Entropy of the six-colouring problem on the honeycomb lattice

The infinite honeycomb lattice has sites A and B in each cell (x,y). The bonds are A–B, A–B(−1,0), A–B(0,−1) and their translates, where a bare letter means cell 0. Each site has one of the colours a, b, c, d, e, f, and δᵢⱼ is 1 for equal colours and 0 otherwise. The Boltzmann weight has a factor (1 − δᵢⱼ) for each bond. Z sums these weights on a box of N sites with free boundaries. Bound p = lim (ln Z)/N, the entropy per site.

Bounds are rounded outwards (lower ones down, upper ones up). Gaps and percentages come from the printed numbers, unless stated otherwise.

Give the states a, b, c, d, e, f independent probabilities (0, 1/3, 1/3, 0, 1/3, 0) on A; (1/3, 0, 0, 1/3, 0, 1/3) on B, which breaks no exclusion. No state has an entropy above p, so p ≥ 1.0986.

Order the sites by y, then x, then letter, and write the weight as a product of one factor W per site, which depends on that site and on a few earlier ones, its shield. Summing over the last site turns its W into a number R(shield), and so on backwards, so each site multiplies Z by between min R and max R. Moving a positive factor from some sites in one W to their translates in another leaves p unchanged, and can make R more even. Each site is numbered 0, and its shield 1, 2, … is the first k of its list, but always includes those before the semicolon, with which it interacts.
A: B(−1,0), B(0,−1); B(1,−1), B(2,−1), B(3,−1), B(−2,0), B(4,−1)
B: A; B(1,−1), B(−1,0), B(2,−1), B(3,−1), B(−2,0), B(4,−1)
Shield states are listed up to permuting the colours. States that break an exclusion within the shield cannot occur, and are left out.

With nothing moved, only the sites that interact with site 0 matter.
A: W = (1 − δ₀₁)(1 − δ₀₂), so R(aa) = 5, R(ab) = 4.
B: W = (1 − δ₀₁), and R = 5 always.
Hence 4 × 5 ≤ e^(2p) ≤ 5 × 5, and 1.497 ≤ p ≤ 1.610.

At k = 2, move factors from 1,2 of A to 0,2 of B.
A: W = (1 − δ₀₁)(1 − δ₀₂) · (4/5)^δ₁₂, and R = 5×4/5 = 4 always.
B: W = (1 − δ₀₁) · (5/4)^δ₀₂, so R(aa) = 5, R(ab) = 5/4 + 4 = 21/4.
Hence 4 × 5 ≤ e^(2p) ≤ 4 × 21/4, and 1.497 ≤ p ≤ 1.523.

At k = 3, move factors from 1,2 of A to 0,2 of B and 1,2 of B to 0,3 of A.
A: W = (1 − δ₀₁)(1 − δ₀₂) · (4/5)^δ₁₂ · (20/21)^δ₀₃, so R(aaa) = R(aba) = R(abb) = 5×4/5 = 4, R(aab) = 16/21 + 4×4/5 = 416/105, R(abc) = 20/21 + 3 = 83/21.
B: With the exclusion already obeyed on 1–3, W = (1 − δ₀₁) · (5/4)^δ₀₂ · (21/20)^δ₁₂, and R = 5×21/20 = 21/4 always.
Hence 83/21 × 21/4 ≤ e^(2p) ≤ 4 × 21/4, and 1.5162 ≤ p ≤ 1.5223.

At k = 4, move factors from 1,2 of A to 0,2 of B; 1,3 of A to 0,4 of B; 2,3 of A to 3,0 of B and 1,2 of B to 0,3 of A.
A: W = (1 − δ₀₁)(1 − δ₀₂) · (61/76)^δ₁₂ · (136/137)^(δ₁₃ + δ₂₃) · (41/43)^δ₀₃, so R(aaaa) = R(aaab) = 5×0.79096 = 3.9548, R(aaba) = R(aabb) = R(aabc) = 0.76530 + 4×0.80263 ≈ 3.9758, R(abca) = R(abcb) = R(abcc) = R(abcd) = 0.9535 + 3 = 3.9535, and otherwise R = 3.9708.
B: With the exclusion already obeyed on 1–3, W = (1 − δ₀₁) · (76/61)^δ₀₂ · (137/136)^(δ₀₃ + δ₀₄) · (43/41)^δ₁₂, so R(aaba) = 1.05649 + 4×1.04878 ≈ 5.2516, R(aabb) = 5.2594, R(aabc) = 5.2593, R(abba) = 5.2551, R(abbb) = 1.2643 + 4 = 5.2643, R(abbc) = R(abcb) = 5.2624, R(abca) = 5.2533, R(abcc) = 5.2607, R(abcd) = 5.2606.
Hence, rounding outwards, 3.9534 × 5.2516 ≤ e^(2p) ≤ 3.9759 × 5.2643, and 1.5165 ≤ p ≤ 1.5206.

Next, arbitrary moved factors are optimized for each side separately, the lower one by a local search. The upper bound is then the Markov entropy decomposition, which replaces the entropy per site by that of a site given its shield. Gaps are relative to Δ ≈ 1.52, the midpoint of the best bounds.
k | shield states | p ≥ | p ≤ | gap/Δ | time
1 | 3 | 1.497 | 1.610 | 7.4% | 0.2 s
2 | 4 | 1.498 | 1.523 | 1.6% | 0.2 s
3 | 8 | 1.5174 | 1.5223 | 0.32% | 0.2 s
4 | 25 | 1.51835 | 1.51861 | 0.017% | 0.3 s
5 | 89 | 1.51839 | 1.51860 | 0.014% | 0.6 s
6 | 354 | 1.518433 | 1.518445 | 0.00079% | 14 s
7 | 1,549 | 1.5184352 | 1.5184438 | 0.00057% | 2 s

Adding B(2,−1) for A and B(2,−1) for B at k = 4 divides the gap by 19, while adding B(3,−1) for A and B(3,−1) for B at k = 5 removes 19% of it. The Bethe approximation, 1.51828, lies 0.010% of Δ below the best lower bound. At k = 6, the upper bound is 1.610 with nothing moved, no better with one-site factors, 1.518774 with pairs, 1.518458 with triples and 1.518445 with four-site factors, as with all factors. Leaving one site that doesn't interact with site 0 out of a k = 6 shield raises the unrounded upper bound by these shares of Δ: for A, B(1,−1) 0.25%, B(2,−1) 0.011%, B(3,−1) under 0.001%, B(−2,0) under 0.001%; for B, B(1,−1) 5.9%, B(−1,0) 0.12%, B(2,−1) 0.24%, B(3,−1) 0.010%, B(−2,0) 0.0098%.